Delsarte–Yudin bounds for 30 particles on the sphere S⁶ with the dome-shaped repulsion max(0, 1 − (r/1.7)²)²

N = 30 classical particles lie on the unit sphere in ℝ⁷, and r is the chord between two. The energy E sums max(0, 1 − (r/1.7)²)² over all 435 pairs, and E₀ is its minimum. Particles may coincide.

Bounds are rounded outwards (lower ones down, upper ones up). Gaps and the slack on the trial come from the printed bounds, and shares of the slack are rounded so that they add up.

Write max(0, 1 − (r/1.7)²)² as f(t), with t = x·y = 1 − r²/2. The zonal polynomials of S⁶ are P₁ = t, P₂ = (7t² − 1)/6, P₃ = (3t³ − t)/2, P₄ = (33t⁴ − 18t² + 1)/16, P₅ = (143t⁵ − 110t³ + 15t)/48, … By the addition theorem, each structure factor S_k = 1 + (1/15) Σ_pairs P_k(t) is a sum of squares. For h = Σ c_k P_k,
E = 450 c₀ − 15 h(1) + Σ_pairs (f − h) + 15 Σ_(k≥1) c_k S_k,
so E₀ ≥ 450 c₀ − 15 h(1) if h ≤ f and c₁, c₂, … ≥ 0. Numerically f = 0.161 + 0.438 P₁ + 0.380 P₂ + 0.0478 P₃ − 0.0503 P₄ + 0.0308 P₅ + 0.000487 P₆ + … The negative P₄ term rules out h = f.

Linear programs find h, and interval arithmetic proves h ≤ f. The dual optimum (uncertified) gives a particle w partners at each contact point t, and its first negative S_k shows the least degree worth trying next.
degree | t (w) with w ≥ 0.01 | f(t) | lower bound | next S_k ≤ −0.002 (k ≤ 14) | seconds
1 | −0.034 (29) | 0.081 | 35.1 | S₂ = −3.8 | 0.03
2 | −1 (3.1), 0.082 (25.9) | 0, 0.133 | 51.57 | S₃ = −3.1 | 0.03
3 | −1 (2.1), 0 (25.7), 1 (1.1) | 0, 0.095, 1 | 53.723 | – | 0.03

The best of 300 descents puts the particles on 16 sites, to within r = 0.02: 14 sites holding 2 and 2 sites holding 1. Between sites t runs from −0.996 to 0.988. Its S_k start 0.0031, 0.056, 0.12, 5.8, 0.095, 3.4. Its verified energy gives 53.723 ≤ E₀ ≤ 54.180. Random positions average 70.00, so the correlation energy (the amount that the upper bound saves) is 15.82. Relative to the correlation energy, the gap is 121% at degree 1, 16% at 2 and 2.9% at 3.

A short certificate is exactly
h = 0.1526 + 0.451 P₁ + 0.347 P₂ + 0.049 P₃,
with h ≤ f proved on 10 subintervals. It has h(1) = 0.9996 against f(1) = 1, so E₀ ≥ 53.676. Its slack on the trial is 0.504. From unrounded values, the S_k supply 80.0% of that, including S₁ (4.2%), S₂ (57.8%) and S₃ (18.0%). The table shares out the rest, assigning the trial's pairs to the nearest local minimum of f − h.
t | P₁, P₂, P₃ | f | h | pairs | share of slack
−1 | −1, 1, −1 | 0 | −0.0004 | 32 | 6.8%
0.002 | 0.002, −0.167, −0.001 | 0.0957 | 0.0956 | 385 | 11.1%
1 | 1, 1, 1 | 1.0000 | 0.9996 | 18 | 2.1%

The same h gives E₀ ≥ 0.0763N² − 0.4998N for every N.
N | lower | trial's sites × occupancy | upper
28 | 45.8248 | 14×2 | 45.8658
29 | 49.674 | 14×2 + 1×1 | 49.979
30 | 53.676 | 14×2 + 2×1 | 54.180
31 | 57.830 | 14×2 + 3×1 | 58.472
32 | 62.137 | 14×2 + 4×1 | 62.855

Must particles come close? If all pairs have r ≥ r₀, h ≤ f is only needed there, and degree 14 gives E ≥ 53.904 for r₀ = 0.3, E ≥ 54.042 for r₀ = 0.4 and E ≥ 54.215 for r₀ = 0.5. The last exceeds the upper bound, so every ground state has a pair with r < 0.5.